A donor in a parabolic well and a parallel magnetic field

The confinement has ω_x = 0.5, and B = 0.2 lies along z. In effective atomic units and without spin, H = ½(p + A)² + 0.125x² − 1/r, with A = (0, 0.2x, 0). Enclose E, the lowest level with even parity under (x, y) → (−x, −y) and odd parity under z → −z, in the 3D continuum.

Bounds, including intermediate ones, are rounded outwards (lower ones down, upper ones up). Gaps and percentages come from the printed numbers.

Expanded, H = H₀ − 1/r with H₀ = ½p² + 0.145x² + 0.2x p_y. Its normal modes have Ω⁴ − 0.29Ω² = 0, or Ω = 0 and 0.5385, and motion along z is free. So its spectrum in the sector starts at E₀ ≈ 0.2693.

By the diamagnetic inequality in the half-space z > 0, 0.355(p + A)² − 1/r ≥ −0.125/0.71. The rest of H is at least 0.1377, so E ≥ −0.0384. Giving 0.35p² to the attraction puts its level n = 2 at −0.125/0.7. Then H₀ − 0.35p² has Ω⁴ − 0.087Ω² = 0, or Ω = 0 and 0.29496, so it's at least 0.1474. Together, E ≥ −0.0312. From above, the trial function r e^(−λr) with nℓ, m = 2p, 0 has ⟨H⟩ = 0.5λ² − 0.5λ + 0.2175/λ², and λ = 0.97 gives E ≤ 0.2167.

To prove E ≥ ε, show that H − ε has no negative eigenvalue. For a share t of the kinetic energy, write H − ε = [t(p² + λ²)/2 − 1/r] + W. The bracket is diagonal in the Sturmians, which are Coulomb functions with the common exponent λ and ⟨1/r⟩ = 1. Its entries are tλn − 1, with n = radial nodes + ℓ + 1, so only the first few are negative. If W ≥ 0, then W ≥ WP(PWP)⁻¹PW for any projector P (Aronszajn), and with P on a few Sturmians that leaves a finite matrix. For one function φ, with w = ⟨s, Wφ⟩ on each Sturmian s, the determinant changes sign, so that one negative eigenvalue is lifted, if ⟨φ, Wφ⟩ + Σw²/(tλn − 1) < 0. Sturmians left out of a table have w = 0.

Take t = 0.35, λ = 1.1 and ε = 0.001. Then H₀ − 0.175p² has Ω⁴ − 0.1885Ω² = 0, or Ω = 0 and 0.43417, so it's at least 0.21708. That is at least ε + tλ²/2 = 0.21275, so W ≥ 0. For the single Sturmian φ with nℓ, m = 2p, 0,
  Wφ = [1.43/r − 0.606 + 0.145x² + 0.2x p_y]φ.
The table has each operator's element between s and φ at λ = 1. By scaling, w is their sum with the weights −0.606/1.1 ≈ −0.5509091, 0.145/1.1³ ≈ 0.1089406 and 0.2/1.1 ≈ 0.1818182, plus 1.43 for s = φ.
s (nℓ, m) | overlap | x² | x p_y | w | tλn − 1 | w²/(tλn − 1)
2p, 0 | 2 | 3 | 0 | 0.65500 | −0.23 | −1.8653
3p, 0 | −1 | −9/2 | 0 | 0.060676 | 0.155 | 0.023752
4p, 0 | 0 | 9√10/10 | 0 | 0.31005 | 0.54 | 0.17802
4f, 2 | 0 | 2√3 | √3/2 | 0.53484 | 0.54 | 0.52973
4f, 0 | 0 | −6√10/5 | 0 | −0.41340 | 0.54 | 0.31648
4f, −2 | 0 | 2√3 | −√3/2 | 0.21992 | 0.54 | 0.089564
5p, 0 | 0 | −3√5/10 | 0 | −0.073080 | 0.925 | 0.00577
5f, 2 | 0 | −√6/2 | 0 | −0.13342 | 0.925 | 0.019244
5f, 0 | 0 | 3√5/5 | 0 | 0.14616 | 0.925 | 0.023095
5f, −2 | 0 | −√6/2 | 0 | −0.13342 | 0.925 | 0.019244
The last column and ⟨φ, Wφ⟩ = 0.65500 add up to −0.0054 < 0. That lifts the bracket's only negative entry, so E ≥ 0.001.

Now P takes all Sturmians with n ≤ N. The upper bound is Rayleigh–Ritz's in the same shells, with its own λ, and both are checked in interval arithmetic.
N | functions | λ | t | lower | upper | gap/binding | seconds, given λ
2 | 1 | 1.1 | 0.35 | 0.001 | 0.22 | 1.2 | 0.01
3 | 2 | 0.85 | 0.47 | 0.026 | 0.20 | 0.92 | 0.01
4 | 6 | 1.3 | 0.23 | 0.038 | 0.115 | 0.41 | 0.01
6 | 19 | 1.5 | 0.165 | 0.059 | 0.091 | 0.17 | 0.02
8 | 44 | 1.5 | 0.155 | 0.0716 | 0.0843 | 0.067 | 0.03
11 | 110 | 1.5 | 0.15 | 0.0777 | 0.0820 | 0.023 | 0.04
15 | 280 | 1.5 | 0.149 | 0.08029 | 0.08095 | 0.0035 | 0.5
18 | 489 | 2 | 0.088 | 0.08071 | 0.08084 | 6.9e-4 | 0.8
With E₀ ≈ 0.269258, the binding energy obeys 0.18841 ≤ E₀ − E ≤ 0.18855, and relative gaps use its lower end. The earlier lower bounds fall short of the best upper one by 63% (diamagnetic inequality), 59% (shared kinetic energy) and 42% (one-function projection).

Keeping only the lowest angular momenta, at N = 15 and the same λ, with t searched afresh:
max ℓ | its weight in ψ at N = 18 (uncertified) | lower | upper
1 | 0.8362 | −0.010 | 0.20
3 | 0.1290 | 0.041 | 0.110
5 | 0.0266 | 0.063 | 0.0901
7 | 0.0061 | 0.0738 | 0.0840
9 | 0.0015 | 0.0779 | 0.0819

The best Ritz function's moments (uncertified), with the first trial's in brackets, are ⟨1/r⟩ ≈ 0.339 (0.485), ⟨x²⟩ ≈ 0.889 (1.59), ⟨y²⟩ ≈ 3.63 (1.59), ⟨z²⟩ ≈ 11.6 (4.78) and ⟨L_z⟩ ≈ 0.104 (0).

Other levels, bounded the same way:
sector | level | lower | upper | level − E ≥ | ≤
even m, even in z | 1 | −0.40485 | −0.40484 | −0.48569 | −0.48555
odd m, even in z | 1 | 0.06815 | 0.06870 | −0.01269 | −0.01201

Varying a factor on the confining frequencies:
factor | E₀ | binding at least | at most
0.3 | 0.125 | 0.18291 | 0.18294
0.7 | 0.2016 | 0.18531 | 0.18550
1 | 0.2693 | 0.18841 | 0.18855
1.4 | 0.3640 | 0.1916 | 0.1941